Ising network of seven spins with a staggered mode

With Pauli matrices X, Y, Z, and no cut-off on the quanta, whose energy is the unit,
H = h + a†a + gV(a + a†), g = 0.2,
h = 0.25(X₁ + X₂ + X₃ + X₄ + X₅ + X₆ + X₇) + Z₁Z₂ + Z₂Z₃ + Z₂Z₇ + Z₃Z₄ + Z₃Z₅ + Z₃Z₆ + Z₄Z₅ + Z₆Z₇,
V = X₁ − X₂ + X₃ − X₄ − X₅ − X₆ + X₇.
Enclose the lowest energy E.

Bounds are rounded outwards (lower ones down, upper ones up). Gaps come from the printed numbers.

h has the lowest level −6.453. With |A|² = A†A, dropping |a + gV|² leaves h − 0.04V² ≥ −6.786, where
V² = 7 − 2(X₁X₂ − X₁X₃ + X₁X₄ + X₁X₅ + X₁X₆ − X₁X₇ + X₂X₃ − X₂X₄ − X₂X₅ − X₂X₆ + X₂X₇ + X₃X₄ + X₃X₅ + X₃X₆ − X₃X₇ − X₄X₅ − X₄X₆ + X₄X₇ − X₅X₆ + X₅X₇ + X₆X₇).
The bound ignores the commutators
C = [h, V] = 2i(Y₁Z₂ − Z₁Y₂ − Y₂Z₃ + Z₂Y₃ − Y₂Z₇ + Z₂Y₇ + Y₃Z₄ − Z₃Y₄ + Y₃Z₅ − Z₃Y₅ + Y₃Z₆ − Z₃Y₆ − Y₄Z₅ − Z₄Y₅ − Y₆Z₇ + Z₆Y₇),
D = [V, C] = −8(Y₁Y₂ + Z₁Z₂ + Y₂Y₃ + Z₂Z₃ + Y₂Y₇ + Z₂Z₇ + Y₃Y₄ + Z₃Z₄ + Y₃Y₅ + Z₃Z₅ + Y₃Y₆ + Z₃Z₆ − Y₄Y₅ + Z₄Z₅ + Y₆Y₇ + Z₆Z₇),
C†C = 64 − 8(X₁X₂ − Y₁Y₃ − Z₁Z₃ − Y₁Y₇ − Z₁Z₇ + X₂X₃ − Y₂Y₄ − Z₂Z₄ − Y₂Y₅ − Z₂Z₅ + X₂X₇ + X₃X₄ + Y₃Y₄ − Z₃Z₄ + X₃X₅ + Y₃Y₅ − Z₃Z₅ + X₃X₆ − X₄X₅ − Y₄Y₅ − Z₄Z₅ − Y₄Y₆ − Z₄Z₆ − Y₅Y₆ − Z₅Z₆ + X₆X₇) + 16(Y₂Y₆ + Z₂Z₆ + Y₃Y₇ + Z₃Z₇) + 8(Y₁Z₂Y₃Z₄ − Y₁Z₂Z₃Y₄ − Z₁Y₂Y₃Z₄ + Z₁Y₂Z₃Y₄ + Y₁Z₂Y₃Z₅ − Y₁Z₂Z₃Y₅ − Z₁Y₂Y₃Z₅ + Z₁Y₂Z₃Y₅ + Y₁Z₂Y₃Z₆ − Y₁Z₂Z₃Y₆ − Z₁Y₂Y₃Z₆ + Z₁Y₂Z₃Y₆ − Y₁Z₂Y₄Z₅ − Y₁Z₂Z₄Y₅ + Z₁Y₂Y₄Z₅ + Z₁Y₂Z₄Y₅ − Y₁Z₂Y₆Z₇ + Y₁Z₂Z₆Y₇ + Z₁Y₂Y₆Z₇ − Z₁Y₂Z₆Y₇ + Y₂Z₃Y₄Z₅ + Y₂Z₃Z₄Y₅ − Z₂Y₃Y₄Z₅ − Z₂Y₃Z₄Y₅ − Y₂Y₃Z₄Z₇ + Y₂Z₃Y₄Z₇ + Z₂Y₃Z₄Y₇ − Z₂Z₃Y₄Y₇ − Y₂Y₃Z₅Z₇ + Y₂Z₃Y₅Z₇ + Z₂Y₃Z₅Y₇ − Z₂Z₃Y₅Y₇ − Y₂Y₃Z₆Z₇ − Y₂Z₃Z₆Y₇ − Z₂Y₃Y₆Z₇ − Z₂Z₃Y₆Y₇ + Y₂Y₄Z₅Z₇ + Y₂Z₄Y₅Z₇ − Z₂Y₄Z₅Y₇ − Z₂Z₄Y₅Y₇ − Y₃Y₄Z₅Z₆ − Y₃Z₄Y₅Z₆ + Z₃Y₄Z₅Y₆ + Z₃Z₄Y₅Y₆ − Y₃Z₄Y₆Z₇ + Y₃Z₄Z₆Y₇ + Z₃Y₄Y₆Z₇ − Z₃Y₄Z₆Y₇ − Y₃Z₅Y₆Z₇ + Y₃Z₅Z₆Y₇ + Z₃Y₅Y₆Z₇ − Z₃Y₅Z₆Y₇ + Y₄Z₅Y₆Z₇ − Y₄Z₅Z₆Y₇ + Z₄Y₅Y₆Z₇ − Z₄Y₅Z₆Y₇) + 16(Y₂Z₃Y₆Z₇ + Z₂Y₃Z₆Y₇).

Eigenstates have ⟨[H, Va]⟩ = ⟨(C − V)a − gV²⟩ = 0. Adding cg times this and its adjoint turns the square into |a + g(1 − c)V − gcC|², and leaves h − g²[(1 + c²)V² − c(1 − c)D + c²C†C]. Its lowest level, a lower bound on E for any c, is at least −6.699 at c = 0.05, −6.650 at 0.1, −6.637 at 0.15, −6.663 at 0.2 and −6.728 at 0.25 (near the best of eleven values tried, 60 ms in all). For c = 0.15 the operator is
h − 0.0409V² + 0.0051D − 0.0009C†C.

The adiabatic bound works with the coordinate q = (a + a†)/2 instead. The zero-point energy of an oscillator of frequency κ gives a†a ≥ (1 − κ²)q² − (1 − κ)/2, and what is left can be minimized at each q. The lowest level of h + 0.4qV is concave in q, so it lies above its chords, and its slope is at most 2.8 in size. At q = −1.6, −1.4, …, 1.6 it is at least −7.898, −7.644, −7.413, −7.203, −7.014, −6.845, −6.695, −6.565, −6.453, −6.361, −6.288, −6.238, −6.396, −6.605, −6.834, −7.083, −7.354. With κ = 0.6 the worst piece is −6.338 + 0.845q + 0.64q² − 0.2, at q ≈ −0.660, so E ≥ −6.817. A finer and wider grid gives −6.815 at κ = 0.6, and a coherent state at q = −0.35 gives E ≤ −6.537.

Ritz gives −6.561 with 1 quantum, −6.5833 with 2 and −6.58778 with 4. From below, E ≥ x if every 128×128 pivot Fₙ = h + n − x − (n + 1)g²VFₙ₊₁⁻¹V is positive, where a completed square shows Fₙ ≥ n/2 for large n. With that and Ritz at 19 quanta, E is in [−6.5878911, −6.5878910] (0.5 s). Relative to the shift from h's level (≈ 0.135) the gaps are 147% (square), 36% (commutator) and 168% (adiabatic).

uncertified means | h | V² | D | C†C
lowest level at c = 0 | −6.40 | 9.58 | 52.52 | 118.20
at c = 0.15 | −6.41 | 9.19 | 51.19 | 121.30
Ritz state, with ⟨a†a⟩ ≈ 0.13 | −6.38 | 8.83 | 50.15 | 124.80

As g varies, with the lower bounds on the left:
g | square | commutator (c) | adiabatic (κ) | E | coherent state
0.05 | −6.472 | −6.463 (0.15) | −6.522 (0.93) | [−6.460, −6.459] | −6.457
0.1 | −6.529 | −6.494 (0.15) | −6.603 (0.85) | [−6.482, −6.481] | −6.470
0.15 | −6.629 | −6.548 (0.15) | −6.699 (0.75) | [−6.522, −6.521] | −6.494
0.2 | −6.786 | −6.637 (0.15) | −6.815 (0.6) | [−6.588, −6.587] | −6.537
0.3 | −7.427 | −7.082 (0.15) | −7.207 (0.25) | [−6.924, −6.923] | −6.773
0.4 | −9.432 | −9.164 (0.1) | −9.477 (0.05) | [−9.026, −9.025] | −8.983